Local energies of the spin-1 Ising J₁–J₂ chain with a field along x

Each site n ∈ ℤ has a spin Sₙ of length 1 (ħ = 1), and

H = Σₙ [SᶻₙSᶻₙ₊₁ − 0.5 SᶻₙSᶻₙ₊₂ − 2 Sˣₙ].

Bound the ground-state energy per site, e, by Barta's inequality with Jastrow functions.

Bounds are rounded outwards (lower ones down, upper ones and ⟨H⟩ up), but a fraction's decimal after ≈ is rounded to the nearest. Gaps come from the printed bounds.

No off-diagonal element in the z basis is positive. The ground state is then nonnegative, so for any ψ > 0, e is an average of the local energy Hψ/ψ per site over configurations, and at least its minimum. For spins of length s and z component m, put ψ = φ Π √binomial(2s, s + m). A step from m to m ± 1 then contributes s ∓ m in place of a square root. In patterns, +, 0 and − are m = 1, 0 and −1.

For φ = 1 the local energy is −1.5 on the repeated pattern +, −2 on 0, −2.25 on +0, −3.5 on +− and −2.75 on +0+−, and a search of all patterns finds nothing lower than −3.5.

For φ = Πₙ u^((Sᶻₙ)²), lowering Sᶻₙ multiplies φ by u^(−2Sᶻₙ + 1) (with the values before the move).

pattern | local energy | at u = 7/5
+ | 0.5 − 2u⁻¹ | −0.9286
0 | −2u | −2.8000
+0 | −0.25 − u⁻¹ − u | −2.3643
+− | −1.5 − 2u⁻¹ | −2.9286
+0+− | −0.75 − 1.5u⁻¹ − 0.5u | −2.5214

Each piece of the local energy depends on at most three consecutive spins, so a configuration is a path through overlapping words, and the lowest is a cycle. The table shows a few, including the lowest from a search of them all, the pattern +−, so e ≥ −41/14 ≈ −2.9286.

For φ = Πₙ u^((Sᶻₙ)²) v^(SᶻₙSᶻₙ₊₁), lowering Sᶻₙ multiplies φ by u^(−2Sᶻₙ + 1) v^(−Sᶻₙ₋₁ − Sᶻₙ₊₁).

pattern | local energy | at u = 6/5, v = 3/4
+ | 0.5 − 2u⁻¹v⁻² | −2.4630
0 | −2u | −2.4000
+0 | −0.25 − u⁻¹ − 0.5(uv⁻² + uv²) | −2.4875
+− | −1.5 − 2u⁻¹v² | −2.4375

With words of three spins, the search finds no cycle below the pattern +0, so e ≥ −2.4875.

For φ = Πₙ u^((Sᶻₙ)²) v^(SᶻₙSᶻₙ₊₁) w^(SᶻₙSᶻₙ₊₂), lowering Sᶻₙ multiplies φ by u^(−2Sᶻₙ + 1) v^(−Sᶻₙ₋₁ − Sᶻₙ₊₁) w^(−Sᶻₙ₋₂ − Sᶻₙ₊₂).

pattern | local energy | at u = 8/7, v = 4/5, w = 6/5
+ | 0.5 − 2u⁻¹v⁻²w⁻² | −1.3989
0 | −2u | −2.2857
+0 | −0.25 − u⁻¹w⁻² − 0.5(uv⁻² + uv²) | −2.1162
+− | −1.5 − 2u⁻¹v²w⁻² | −2.2778
+0+− | −0.75 − u⁻¹vw⁻² − 0.5u⁻¹v² − 0.25(uv⁻²w² + uv²w⁻²) | −2.2860
+00− | −0.25 − u⁻¹v − 0.5(uv⁻¹w² + uvw⁻²) | −2.2960
+0+−0− | −0.5 − (4/3)u⁻¹vw⁻¹ − (1/3)(uv⁻²w² + uv²w⁻²) | −2.3042

With words of five spins, the search finds no cycle below the pattern +0+−0−, so e ≥ −871/378 ≈ −2.3042.

A matrix-product state of bond dimension 32 gives e ≤ −2.183. Each row below optimizes one factor for every product of z components of its type and of even degree. The factors printed above were simplified, so a row of the same type can do better. A gap is the distance to −2.183 as a fraction of |e| ≈ 2.183.

products | factors | e ≥ | gap | some lowest patterns | ⟨H⟩ in ψ | time
one site | 1 | −2.88601 | 32% | 0, +− | −1.872 | 0.01 s
pairs, distance ≤ 1 | 2 | −2.465 | 13% | 0, +0, +− | −2.072 | 0.01 s
pairs, distance ≤ 2 | 3 | −2.298 | 5.3% | 0, +−, +−00 | −2.131 | 0.02 s
pairs, distance ≤ 3 | 4 | −2.285 | 4.7% | 0, +0+−, +−0− | −2.135 | 0.04 s
pairs, distance ≤ 4 | 5 | −2.267 | 3.8% | +−+−00, +−000−, +0+−+−0−+− | not computed | 0.2 s
degree ≤ 4, distance ≤ 2 | 8 | −2.256 | 3.3% | 0, +−, +0−0 | −2.148 | 0.04 s
degree ≤ 4, distance ≤ 3 | 17 | −2.229 | 2.1% | 0, +0, +− | −2.156 | 0.2 s

So local energies and that state give −2.229 ≤ e ≤ −2.183. The lower bound comes from the optimized factors of the row “degree ≤ 4, distance ≤ 3”, by a separate certificate that is not printed. For comparison, locally translation-invariant density matrices on four spins give e ≥ −2.221 (0.1 s), a gap of 0.038, which is 1.2 times narrower than the 0.046 of local energies. Altogether, with those density matrices, −2.221 ≤ e ≤ −2.183.